14 free fermions in a polyomino of 16 squares

· A · · · ·
· B · · · C
D E F G H I
J K L M N ·
· · · O P ·

A to P are unit squares. Spinless fermions fill the lowest 14 levels λₙ of the continuum −∇² in their union, which has hard walls. Bound each level and the total energy. Which particle numbers close a shell?

Bounds, including those on the gaps between levels, are rounded outwards (lower ones down, upper ones up). Gaps and percentages come from the printed bounds.

With area 16, the Li–Yau bound on the sum is 2π×14²/16 ≥ 76.96. Cutting the region into rectangles, and freeing each side that isn't entirely wall, lowers every level. A rectangle's levels are π² times the sum of (half-waves/length)² along x and y:

piece | size | hard on | levels/π²
AB | 1×2 | left, right, top | 1 + (1/4)² = 17/16; too high: 1 + (3/4)² = 25/16
CI | 1×2 | right, bottom, top | (1/2)² + (1/2)² = 1/2; (1/2)² + 1 = 5/4; too high: (1/2)² + (3/2)² = 5/2
DEFJKL | 3×2 | left, bottom | (1/6)² + (1/4)² = 13/144; (1/2)² + (1/4)² = 5/16; (1/6)² + (3/4)² = 85/144; (5/6)² + (1/4)² = 109/144; (1/2)² + (3/4)² = 13/16; too high: (5/6)² + (3/4)² = 181/144
GHMNOP | 2×3 | bottom, top | 0 + (1/3)² = 1/9; (1/2)² + (1/3)² = 13/36; 0 + (2/3)² = 4/9; (1/2)² + (2/3)² = 25/36; 0 + 1 = 1; 1 + (1/3)² = 10/9; (1/2)² + 1 = 5/4; too high: 1 + (2/3)² = 13/9

Hard partitions raise every level:

piece | size | levels/π²
AB, CI | 1×2 | 1 + (1/2)² = 5/4; 1 + 1 = 2; too high: 1 + (3/2)² = 13/4
DEFGHJKLMN | 5×2 | (1/5)² + (1/2)² = 29/100; (2/5)² + (1/2)² = 41/100; (3/5)² + (1/2)² = 61/100; (4/5)² + (1/2)² = 89/100; (1/5)² + 1 = 26/25; (2/5)² + 1 = 29/25; 1 + (1/2)² = 5/4; (3/5)² + 1 = 34/25; (4/5)² + 1 = 41/25; (6/5)² + (1/2)² = 169/100; 1 + 1 = 2; too high: (7/5)² + (1/2)² = 221/100
OP | 2×1 | (1/2)² + 1 = 5/4; 1 + 1 = 2; too high: (3/2)² + 1 = 13/4

Crouzeix–Raviart levels μₙ on triangles of diameter at most h give 1/λₙ ≤ 1/μₙ + (0.1893h)² (Liu). This proves λ₁₇ ≥ 19.2, which lets the Lehmann–Goerisch method turn 16 piecewise polynomial Ritz functions into lower bounds. Level by level, there are four lower bounds and two upper ones:

n | ≥ cut | ≥ enclosing 6×5 box | ≥ Liu | ≥ Lehmann | ≤ Ritz | ≤ partitioned
1 | 0.89 | 0.66 | 2.38 | 2.40502 | 2.40503 | 2.87
2 | 1.09 | 1.49 | 3.29 | 3.32322 | 3.32324 | 4.05
3 | 3.08 | 1.85 | 5.26 | 5.29621 | 5.29623 | 6.03
4 | 3.56 | 2.67 | 6.38 | 6.45383 | 6.45386 | 8.79
5 | 4.38 | 2.86 | 7.89 | 7.98814 | 7.98818 | 10.27
6 | 4.93 | 3.82 | 8.84 | 8.97968 | 8.97975 | 11.45
7 | 5.82 | 4.04 | 9.78 | 9.94095 | 9.94102 | 12.34
8 | 6.85 | 4.64 | 10.48 | 10.59611 | 10.59616 | 12.34
9 | 7.47 | 4.78 | 11.70 | 11.82280 | 11.82287 | 12.34
10 | 8.01 | 5.96 | 11.90 | 12.02549 | 12.02556 | 12.34
11 | 9.86 | 6.02 | 12.60 | 12.77723 | 12.77731 | 13.43
12 | 10.48 | 6.59 | 13.52 | 13.71381 | 13.71392 | 16.19
13 | 10.96 | 7.24 | 15.00 | 15.22809 | 15.22831 | 16.68
14 | 12.33 | 7.41 | 15.70 | 15.96723 | 15.96755 | 19.74

Below, bracketing sums the cut and partitioned columns, and the finer Liu row and the last row sum theirs. The other rows are separate runs. Rows with a polynomial degree use Lehmann–Goerisch and Ritz, on meshes that are plain or graded towards the re-entrant corners. Liu's totals are compared with the last upper bound.

method | size | total ≥ | total ≤ | gap/upper | time
bracketing | 4 and 4 pieces | 89 | 159 | 44% | –
Liu, h = 0.50 | 360 edges | 115.7 | – | 15% | 60 ms
Liu, h = 0.13 | 6048 edges | 134.7 | – | 1.3% | 0.7 s
degree 2 | 105 functions | no bound, as Ritz value 16 is 19.50 | 142.5 | – | 10 ms
degree 3 | 253 functions | 134.6 | 137.2 | 1.9% | 40 ms
degree 3, graded | 763 functions | 135.94 | 136.76 | 0.60% | 50 ms
degree 5, graded | 3641 functions | 136.5178 | 136.5190 | 0.00088% | 0.3 s

With λ₁₅ ≥ 17.05012, the lower bounds' mean spacing is 1.05. The widest proved gaps follow two particles (at least 1.97, or 1.9 spacings), four particles (at least 1.53, or 1.5 spacings) and twelve particles (at least 1.51, or 1.4 spacings). Even the narrowest, after nine particles, is at least 0.20, so all 14 levels are simple.